Temple and Schur bounds for Mn₃Cr₂ as a 5-site fragment of the triangular lattice

Sites 1, 3, 4 are Mn²⁺ (s = 5/2); sites 2, 5 are Cr³⁺ (s = 3/2). H = Σ J Sᵢ·Sⱼ over 6 bonds (model values, cm⁻¹):
J = 12 on 1–2, 2–3, 2–4, 3–5, 4–5
J = 5 on 3–4
Bound E(S), the lowest energy of total spin S, and find the ground state's spin.

Bounds are rounded outwards (lower ones down, upper ones up), and the squared elements w and the terms of Schur's sum are rounded up. Errors and differences come from the printed numbers.

With S(…) summing spins, H is H₀ = 5 S₃·S₄ + 12 S(3,4)·S₅ + 12 S(1,3,4,5)·S₂ plus V = −12 S₂·S₅. If S(3,4), S(3,4,5) and S(1,3,4,5) have spins a, b and c, H₀ has Kambe's levels ε = −3.5 a(a+1) + 6 b(b+1) − 6 c(c+1) + 6 S(S+1) − 88.75. Also −12 S₂·S₅ ≥ −12×(3/2)×(3/2) = −27.

By Weyl, a sector's nth level is at least its nth ε − 27; ρ is this bound for n = 2. Its first Kambe state has ⟨H⟩ = η ≥ E, where each bond of V adds J × projection factors × the dot product of the groups it joins. V's squared elements w to other states follow from 6j symbols, and only nonzero ones are listed. Temple gives E ≥ η − Σw/(ρ − η) if η < ρ. The Schur complement gives E ≥ L if L < ρ and Σ w/(ε − 27 − L) ≤ η − L.

S = 9/2, 61 multiplets: (a, b, c) = (5, 7/2, 6) at ε = −202.75, (4, 7/2, 6) at −167.75, (5, 9/2, 6) at −148.75, (3, 7/2, 6) at −139.75, …
  η = −202.75 − 12×(−7/36)×(−21/2) = −227.25, and ρ = −194.75.
  To (5, 9/2, 6) at −148.75: w = 12²×7/18 = 56
  To (5, 7/2, 5) at −130.75: w = 12²×455/2112 < 31.03
  To (5, 9/2, 5) at −76.75: w = 12²×1/132 < 1.091
  Temple: E ≥ −227.25 − 88.121/32.5 ≥ −229.962, worse than Weyl's −229.75.
  Schur: L = −228.753 works, as 56/53.003 + 31.03/71.003 + 1.091/125.003 ≤ 1.0566 + 0.4371 + 0.0088 = 1.5025 ≤ 1.503.

S = 7/2, 68 multiplets: (a, b, c) = (4, 5/2, 5) at ε = −191.75, (5, 7/2, 5) at −184.75, (3, 5/2, 5) at −163.75, (4, 7/2, 5) at −149.75, …
  η = −191.75 − 12×(−3/14)×(−9) = −6017/28, between −214.8929 and −214.8928, and ρ = −211.75.
  To (4, 7/2, 5) at −149.75: w = 12²×243/392 < 89.27
  To (4, 5/2, 4) at −131.75: w = 12²×33/112 < 42.43
  To (4, 7/2, 4) at −89.75: w = 12²×1/56 < 2.572
  Temple: E ≥ −214.8929 − 134.272/3.1428 ≥ −257.617, worse than Weyl's −218.75.
  Schur: L = −217.811 works, as 89.27/41.061 + 42.43/59.061 + 2.572/101.061 ≤ 2.1741 + 0.7185 + 0.0255 = 2.9181 ≤ 2.9181.

Diagonalization certifies −228.18261 ≤ E(9/2) ≤ −228.18260. Errors from that upper end, relative to η − E ≈ −227.25 + 228.1826 = 0.9326, with Schur and Ritz keeping the lowest Kambe states exactly:
  Weyl: ≥ −229.75 (168%)
  Temple: ≥ −229.962 (191%)
  1 to 2 states: ≥ −228.753 (61%), ≤ −227.25 (100%)
  3 to 5 states: ≥ −228.227 (4.8%), ≤ −227.981 (22%)
  9 states: ≥ −228.1888 (0.66%), ≤ −228.167 (1.7%)
  16 states: ≥ −228.18276 (0.017%), ≤ −228.18197 (0.068%)
Second-order perturbation theory, −227.25 − 56/54 − 31.03/72 − 1.091/126 ≈ −228.727, is too low by 58% of η − E.

For other spins Weyl gives E(5/2) ≥ −202.75 from (3, 3/2, 4), E(11/2) ≥ −193.75 from (5, 9/2, 7), E(3/2) ≥ −184.75 from (3, 3/2, 3), and no less for the rest. So S = 9/2 is lowest, by between −217.811 + 228.1826 = 10.3716 and −214.8928 + 228.18261 = 13.28981 cm⁻¹.